The 3pσ level of PH¹⁵⁺ at R = 1 bohr

An electron in ℝ³ has H = −½Δ − 15/r_A − 1/r_B in atomic units, with A and B fixed 1 apart. In ξ = r_A+r_B and η = r_B−r_A, 3pσ has axial angular momentum m = 0, one node in ξ and one node in η. We enclose the 3pσ eigenvalue E.

Bounds are rounded outwards (lower ones down, upper ones up). Gaps and percentages come from the printed numbers, unless stated otherwise.

At R = 0 the level is the 3p state of charge 16, at −128/9. 2sσ and 3pσ never cross, so at large R they end at −225/8 (n = 2 on A) and −25/2 (n = 3 on A), 3pσ with parabolic numbers n₁ = 1, n₂ = 1. The multipole series −25/2 − 1/R + 4/(25R³) estimates −13.340, without proof.

With E = −2p², 2r_Ar_B(H−E) splits into
X = −∂(ξ²−1)∂ + p²(ξ²−1) − 16ξ on ξ > 1 and Y = −∂(1−η²)∂ + p²(1−η²) − 14η on |η| < 1.
Let α be X's second eigenvalue, and β Y's second. Both grow with p, and they cancel at the p of 3pσ. So any p and λ with α ≥ λ ≥ −β prove E ≥ −2p², and the reverse inequalities prove the reverse.

For a lower bound take p = 2.6 and λ = −4.6, and put ν = 16/2p = 40/13 and x = 5.2(ξ−1). Expand in Laguerre functions, f = e^(−x/2) Σ cₖLₖ(x). X is the diagonal 10.4(k+1/2) − ν(ν−1) − 16, plus D†D with D = x d/dx + x/2 − 27/13. D†D is a sum of squares that link neighbouring k. Dropping the squares that reach k ≥ 3 can only lower X + 4.6. It leaves a diagonal tail ≥ 18.6 and this form, exact in the proof and rounded here:
−12.59c₀² − 2.191c₁² + 8.209c₂² + (2.077c₀ + c₁)² + (1.077c₁ + 2c₂)².
Gaussian elimination, here and below on the exact form, gives the pivots −8.28 (c₀), 0.490 (c₁), 2.75 (c₂). Each negative one counts an eigenvalue under λ, and with one negative pivot, α ≥ −4.6.

On series Σ (2l+1)uₗPₗ(η) of Legendre polynomials, Y − 4.6 has the form Σ [(2l+1)(l²+l−18.6)uₗ² + 14(l+1)(uₗ−uₗ₊₁)² + 6.76(l+1)(l+2)(uₗ−uₗ₊₂)²/(2l+3)]. Dropping the squares that reach l ≥ 7 leaves a tail ≥ 37.4 and this symmetric 7×7 band matrix:
l | diagonal | to l+1 | to l+2 | pivot
0 | −0.09333 | −14 | −4.507 | −0.0933
1 | 0.312 | −28 | −8.112 | 2100
2 | 23.10 | −42 | −11.59 | 40.8
3 | 74.93 | −56 | −15.02 | 36.6
4 | 168.6 | −70 | −18.44 | 42.0
5 | 294.4 | −84 | – | 61.7
6 | 406.6 | – | – | 138
With one negative pivot, β ≥ 4.6 and E ≥ −2(2.6)² ≥ −13.52.

For an upper bound keep every square, but set the coefficients with k ≥ 3 or l ≥ 7 to zero, which can only raise α and β. At p = 2.58, λ = −4.65 and ν = 400/129, X + 4.65 gives
−12.70c₀² − 2.384c₁² + 7.936c₂² + (2.101c₀ + c₁)² + (1.101c₁ + 2c₂)² + (0.1008c₂)²,
with pivots −8.29 (c₀), 0.360 (c₁), −1.52 (c₂), so α < −4.65. Y − 4.65 gives Σ [(2l+1)(l²+l−18.65)uₗ² + 14(l+1)(uₗ−uₗ₊₁)² + 6.6564(l+1)(l+2)(uₗ−uₗ₊₂)²/(2l+3)]:
l | diagonal | to l+1 | to l+2 | pivot
0 | −0.2124 | −14 | −4.438 | −0.212
1 | 0.03768 | −28 | −7.988 | 923
2 | 22.60 | −42 | −11.41 | 39.5
3 | 74.23 | −56 | −14.79 | 34.2
4 | 167.7 | −70 | −18.15 | 31.5
5 | 315.1 | −84 | – | −3.64
6 | 528.6 | – | – | 5997
With 2 negative pivots, β < 4.65 and E < −13.31.

Keeping N Laguerre and L Legendre terms, and tuning p, gives these bounds on E. The spreads are the distances between the two bounds on α, and on β, at the true p.
N | L | α spread | β spread | lower | upper | gap/(−E) | time
0 | 0 | – | – | −47.0 | none | – | 7 ms
3 | 3 | 0.0003 | 11 | −22.4 | −10.4 | 90% | 10 ms
3 | 5 | 0.0003 | 2 | −14.8 | −13.1 | 13% | 8 ms
3 | 7 | 0.0003 | 0.04 | −13.412 | −13.378 | 0.25% | 8 ms
3 | 9 | 0.0003 | 0.0002 | −13.38192 | −13.38159 | 0.0025% | 7 ms
4 | 11 | 2×10⁻⁶ | 2×10⁻⁷ | −13.3816665 | −13.3816642 | 1.7×10⁻⁵% | 8 ms
5 | 11 | 7×10⁻⁸ | 2×10⁻⁷ | −13.38166512 | −13.38166493 | 1.4×10⁻⁶% | 7 ms
The first row, with no squares, solves 6p + 8/p − 64/p² = 28. With long cuts but one whole group of squares omitted, the bound is −32.0 without 14(1−η) (139% too low), −19.0 without p²(1−η²) (42% too low) and −15.1 without D†D (13% too low). The estimate −13.340 was 0.31% too high.

Uncertified, the eigenfunctions of X and Y for 3pσ have ⟨ξ⟩ = 1.609, ⟨ξ²⟩ = 2.866, ⟨η⟩ = 0.493 and ⟨η²⟩ = 0.361. So ⟨1/r_A⟩ = 2(1.609 + 0.493)/(2.866 − 0.361) = 1.68, ⟨1/r_B⟩ = 2(1.609 − 0.493)/(2.866 − 0.361) = 0.891. Their unrounded values give ⟨−½Δ⟩ = 12.7 and, by the virial theorem, dE/dR = 0.70.

Going through the united atom's n = 3 shell, cuts that reach a gap of 0.01% before rounding give:
level | ξ, η nodes | p | N | L | E
3sσ | 2, 0 | 2.6 | 4 | 7 | [−13.120, −13.118]
3pσ | 1, 1 | 2.6 | 3 | 9 | [−13.382, −13.381]
3pπ | 1, 0 | 2.6 | 4 | 7 | [−13.223, −13.221]
3dσ | 0, 2 | 2.7 | 3 | 9 | [−14.458, −14.456]
3dπ | 0, 1 | 2.6 | 3 | 8 | [−13.642, −13.640]
3dδ | 0, 0 | 2.6 | 2 | 7 | [−13.370, −13.369]
This proves 3dσ < 3dπ < 3pσ < 3dδ < 3pπ < 3sσ.